Handy–Bessis bounds for a symmetric top in the potential −15 cos θ − 3 cos²θ, with M = 2 and K = −1

A symmetric top, whose axis is at an angle θ to a field, has H = J² + V with V = −15 cos θ − 3 cos²θ. Energies are in units of the rotational constant B, and leave out the constant (A − B)K². The angular momentum is M = 2 about the field and K = −1 about the axis, and J is not truncated. Bound the lowest level of this sector, E₀.

Bounds, including derived ones, are rounded outwards (lower ones down, upper ones up). Widths come from the printed numbers.

Let z = cos θ, with a prime for d/dz. The lowest state has no node, so μₜ = ∫zᵗ Gψ dz, with G = (1 − z)^(3/2) (1 + z)^(1/2), are the moments of a positive measure. For a test function Gh, (H − E)Gh = GR with
  R = (z² − 1)h″ + (6z + 2)h′ + (−3z² − 15z + 6 − E)h.
At E = E₀, ∫GRψ dz = 0. Taking h = zᵗ gives
  −3μₜ₊₂ − 15μₜ₊₁ + [(t + 2)(t + 3) − E]μₜ + 2tμₜ₋₁ − t(t − 1)μₜ₋₂ = 0
With μ₀ = 1, in terms of E and μ₁,
  μ₂ = (6 − E − 15μ₁)/3
  μ₃ = (−28 + 5E + 87μ₁ − Eμ₁)/3
  μ₄ = (534 − 101E + E² − 1593μ₁ + 30Eμ₁)/9
  μ₅ = (−3474 + 677E − 10E² + 10467μ₁ − 267Eμ₁ + E²μ₁)/9
  μ₆ = (73650 − 14775E + 293E² − E³ − 221283μ₁ + 6834Eμ₁ − 45E²μ₁)/27

Their Hankel matrix must be positive, also when weighted by 1 − z². For instance,
  μ₂ − μ₁² = (6 − E − 15μ₁ − 3μ₁²)/3 ≥ 0
  μ₂μ₄ − μ₃² = (852 − 300E + 32E² − E³ − 2952μ₁ + 510Eμ₁ − 15E²μ₁ + 1188μ₁² + 72Eμ₁² − 3E²μ₁²)/27 ≥ 0
Where that fails, some h has R > 0, which the integral above forbids at E₀. At E = 4.7,
  h = z⁴ + z³ + 1.4z² + 1.2z + 0.62
  h′ = 4z³ + 3z² + 2.8z + 1.2
  h″ = 12z² + 6z + 2.8
  R = −3z⁶ − 18z⁵ + 18.1z⁴ + 8.7z³ − 4.44z² − 0.94z + 0.406
R is positive for −1 < z < 1, with minimum 0.060 at z ≈ 0.305. As h > 0 too, the local energy E + R/h exceeds E, and E₀ > 4.7 (Barta).
At E = 5.37,
  h = z⁶ + 3z⁵ + 6.5z⁴ + 12.2z³ + 17z² + 15.06z + 6.28
  h′ = 6z⁵ + 15z⁴ + 26z³ + 36.6z² + 34z + 15.06
  h″ = 30z⁴ + 60z³ + 78z² + 73.2z + 34
  R = −3z⁸ − 24z⁷ + 2.13z⁶ + 29.79z⁵ + 4.095z⁴ − 7.694z³ − 0.83z² + 0.4478z + 0.0764
R is positive for −1 < z < 1, with minimum 0.0035 at z ≈ 0.376. Also h > 0, so E₀ > 5.37.
At E = 10,
  h = −z² − 4z − 3
  h′ = −2z − 4
  h″ = −2
  R = 3z⁴ + 27z³ + 59z² + 33z + 6
R is positive for −1 < z < 1, with minimum 0.56 at z ≈ −0.367. Here h < 0, so the local energy E + R/h is below E, and E₀ < 10.
At E = 5.398,
  h = −z⁶ − 4z⁵ − 9.5z⁴ − 18z³ − 25z² − 22.21z − 9.243
  h′ = −6z⁵ − 20z⁴ − 38z³ − 54z² − 50z − 22.21
  h″ = −30z⁴ − 80z³ − 114z² − 108z − 50
  R = 3z⁸ + 27z⁷ + 21.898z⁶ − 17.908z⁵ − 12.719z⁴ + 2.794z³ + 1.829z² + 0.01458z + 0.015714
R is positive for −1 < z < 1, with minimum 0.016 at z ≈ −0.00402. Here h < 0, so the local energy E + R/h is below E, and E₀ < 5.398.
The table has the best bounds found as more moments are used, each with an exactly checked h. Diagonalization guides the search for E. The interval's width is relative to the first excitation energy in this sector, E₁ − E₀ ≈ 7.94.

moments up to | matrix size | E₀ | width | seconds
z² | 2 | [−12.1, 18.1] | 3.8 | 0.02
z⁴ | 3 | [−0.1, 8.2] | 1.0 | 0.02
z⁶ | 4 | [4.89, 5.62] | 0.092 | 0.03
z⁸ | 5 | [5.373, 5.395] | 0.0028 | 0.03
z¹⁰ | 6 | [5.38638, 5.38673] | 4.4×10⁻⁵ | 0.04
z¹² | 7 | [5.3865814, 5.3865849] | 4.4×10⁻⁷ | 0.06
z¹⁴ | 8 | [5.38658338, 5.38658341] | 3.8×10⁻⁹ | 0.07

With moments up to z⁶: without the matrix weighted by 1 − z², only E₀ ≤ 17.3 is found.

Perturbation theory about the free top multiplies its lowest state by 1 + h₁ + h₂ + …, with
  h₁ = (33z + 3z²)/14
  h₂ = (4029z + 19965z² + 3479z³ + 147z⁴)/8232
Its partial sums, of the terms as rounded, compare with the best bounds on E₀ as follows.

order | energy term | sum | (sum − nearer bound)/(E₁ − E₀)
0 and 1 | 72/7 ≈ 10.286 | 10.286 | 0.62
2 | −1328/343 ≈ −3.872 | 6.414 | 0.13
3 | ≈ −2.105 | 4.309 | −0.14
4 | ≈ −0.250 | 4.059 | −0.17
5 | ≈ 1.148 | 5.207 | −0.023
6 | ≈ 1.310 | 6.517 | 0.14

Let E* be the lowest level for M = 3. With test functions (1 − z)² (1 + z) h,
  R = (z² − 1)h″ + (8z + 2)h′ + (−3z² − 15z + 12 − E)h
  −3μₜ₊₂ − 15μₜ₊₁ + [(t + 3)(t + 4) − E]μₜ + 2tμₜ₋₁ − t(t − 1)μₜ₋₂ = 0
  μ₂ = (12 − E − 15μ₁)/3
  μ₃ = (−58 + 5E + 95μ₁ − Eμ₁)/3
  μ₄ = (1224 − 117E + E² − 1863μ₁ + 30Eμ₁)/9
At E = 12,
  h = z⁴ + 2z³ + 2.8z² + 2.86z + 1.55
  h′ = 4z³ + 6z² + 5.6z + 2.86
  h″ = 12z² + 12z + 5.6
  R = −3z⁶ − 21z⁵ + 5.6z⁴ + 17.42z³ + 2.85z² − 1.17z + 0.12
R is positive for −1 < z < 1, with minimum 0.049 at z ≈ 0.104. Also h > 0, so E* > 12.
At E = 12.43,
  h = −z⁴ − 3z³ − 4.8z² − 5.3z − 2.8
  h′ = −4z³ − 9z² − 9.6z − 5.3
  h″ = −12z² − 18z − 9.6
  R = 3z⁶ + 24z⁵ + 15.83z⁴ − 8.81z³ − 2.436z² + 0.679z + 0.204
R is positive for −1 < z < 1, with minimum 0.055 at z ≈ −0.226. Here h < 0, so the local energy E + R/h is below E, and E* < 12.43.
Moments up to z¹⁴ put E* in [12.29868172, 12.29868174], and E* − E₀ in [6.91209831, 6.91209836].